Entropy of multiple bonds with restricted valence on the square lattice

Each edge of the infinite square lattice has a bond order from 0 to 3, and the four orders at a vertex must sum to 0, 1 or 2. All such assignments have weight 1. Bound κ = lim Z^(1/N), where Z sums these weights on a rectangle of N vertices, with the outgoing edges free. The entropy per vertex is ln κ.

Bounds are rounded outwards (lower ones down, upper ones up), and the gaps between them come from the printed numbers.

Let λₙ and μₙ be the growth factors of Z per row on an open strip and on a cylinder, with rows of n vertices. Building Z column by column instead uses a matrix S that is symmetric, because the weights are mirror symmetric. Rayleigh's principle for S, with half of a strip as trial vector, gives κ^(n−m) ≥ λₙ/λₘ for even m < n, and tr Sⁿ gives κⁿ ≤ μₙ for even n (Calkin–Wilf).

Each growth factor is the top eigenvalue of a transfer matrix T, in which a row stands for the n edges that lead to the next. Rows equivalent under spatial symmetry form one class. Entry (i, j) sums the weights of all rows of class j that can follow one of class i. Rows that are forbidden, or that nothing can follow, are left out.

With no vertices a row is one free edge, so λ₀ = 4.
Strip of 1, on 0, 1, 2: T = [6 3 1; 3 1 0; 1 0 0] has the characteristic factor x³ − 7x² − 4x + 1, so λ₁ ≈ 7.5146.
Strip of 2, on 00, 01, 02, 11, 12, 22: T = [14 16 6 5 4 1; 8 8 2 2 1 0; 3 2 1 0 0 0; 5 4 0 1 0 0; 2 1 0 0 0 0; 1 0 0 0 0 0] maps (151, 79, 25, 44, 15, 6) to (3814, 1993, 636, 1115, 381, 151), so 151/6 ≤ λ₂ ≤ 636/25. Numerically, λ₂ ≈ 25.260.
Cylinder of 2, joined both ways round, on 00, 01, 02, 11, 12, 22: T = [6 6 2 3 2 1; 3 4 1 1 1 0; 1 1 1 0 0 0; 3 2 0 1 0 0; 1 1 0 0 0 0; 1 0 0 0 0 0] maps (44, 23, 7, 18, 6, 4) to (486, 255, 74, 196, 67, 44), so 74/7 ≤ μ₂ ≤ 67/6. Numerically, μ₂ ≈ 11.033.
Strip of 3, on 000, 001, 002, 010, 011, 012, 020, 021, 022, 101, 102, 111, 112, 121, 122, 202, 212, 222: T = [31 34 12 21 26 10 9 12 6 9 6 8 6 4 4 1 1 1; 17 15 3 13 13 3 6 7 2 3 1 3 1 2 1 0 0 0; 6 3 1 5 3 1 3 2 1 0 0 0 0 0 0 0 0 0; 21 26 10 9 12 6 0 0 0 8 6 4 4 0 0 1 1 0; 13 13 3 6 7 2 0 0 0 3 1 2 1 0 0 0 0 0; 5 3 1 3 2 1 0 0 0 0 0 0 0 0 0 0 0 0; 9 12 6 0 0 0 0 0 0 4 4 0 0 0 0 1 0 0; 6 7 2 0 0 0 0 0 0 2 1 0 0 0 0 0 0 0; 3 2 1 0 0 0 0 0 0 0 0 0 0 0 0 0 0 0; 9 6 0 8 6 0 4 4 0 1 0 1 0 1 0 0 0 0; 3 1 0 3 1 0 2 1 0 0 0 0 0 0 0 0 0 0; 8 6 0 4 4 0 0 0 0 1 0 1 0 0 0 0 0 0; 3 1 0 2 1 0 0 0 0 0 0 0 0 0 0 0 0 0; 4 4 0 0 0 0 0 0 0 1 0 0 0 0 0 0 0 0; 2 1 0 0 0 0 0 0 0 0 0 0 0 0 0 0 0 0; 1 0 0 1 0 0 1 0 0 0 0 0 0 0 0 0 0 0; 1 0 0 1 0 0 0 0 0 0 0 0 0 0 0 0 0 0; 1 0 0 0 0 0 0 0 0 0 0 0 0 0 0 0 0 0], so λ₃ ≈ 81.719.
Cylinder of 3, on 000, 001, 002, 011, 012, 022, 111, 112, 122, 222: T = [11 21 9 15 12 3 4 6 3 1; 7 13 4 8 6 1 2 2 1 0; 3 4 2 2 2 1 0 0 0 0; 5 8 2 5 2 0 1 1 0 0; 2 3 1 1 1 0 0 0 0 0; 1 1 1 0 0 0 0 0 0 0; 4 6 0 3 0 0 1 0 0 0; 2 2 0 1 0 0 0 0 0 0; 1 1 0 0 0 0 0 0 0 0; 1 0 0 0 0 0 0 0 0 0] maps (171, 100, 34, 63, 22, 9, 44, 18, 8, 5) to (5836, 3410, 1160, 2144, 761, 305, 1517, 605, 271, 171), so 605/18 ≤ μ₃ ≤ 761/22. Numerically, μ₃ ≈ 34.121.

Each eigenvalue lies between a Rayleigh quotient and the largest ratio (Tv)ᵢ/vᵢ of a positive vector (Collatz–Wielandt), and what follows uses those enclosures unrounded, or the exact values. The table takes the best m, and gives the least gap so far in ln κ over the entropy, Δ ≈ 1.18 per vertex.
n | m | κ ≥ | κ ≤ | gap/Δ | time
1 | 0 | 1.8786 | – | – | <0.01 s
2 | 0 | 2.5129 | 3.3217 | 24% | <0.01 s
3 | 2 | 3.2351 | – | 2.2% | <0.01 s
4 | 2 | 3.2443 | 3.2530 | 0.23% | <0.01 s
5 | 4 | 3.2512 | – | 0.047% | <0.01 s
6 | 4 | 3.25138 | 3.25156 | 0.0047% | 0.02 s
7 | 6 | 3.251503 | – | 0.0015% | 0.02 s
8 | 6 | 3.2515065 | 3.2515110 | 0.00012% | 0.7 s
9 | 8 | 3.2515087 | – | 6.0×10⁻⁵% | 0.6 s

Parity matters here: λ₂/λ₁ = 3.361 exceeds κ and μ₃^(1/3) = 3.2435 is below κ. The trial vector may also weight the states 0, 1, 2, 3 along each side of the strip: (3, 2, 1, 0) lifts √(λ₂/λ₀) from 2.5129 to 3.2350, and (3, 2, 1, 2) lifts √(λ₄/λ₂) from 3.24431 to 3.25129.

Altogether 3.2515087 ≤ κ ≤ 3.2515110, so 1.17911910 ≤ ln κ ≤ 1.17911982.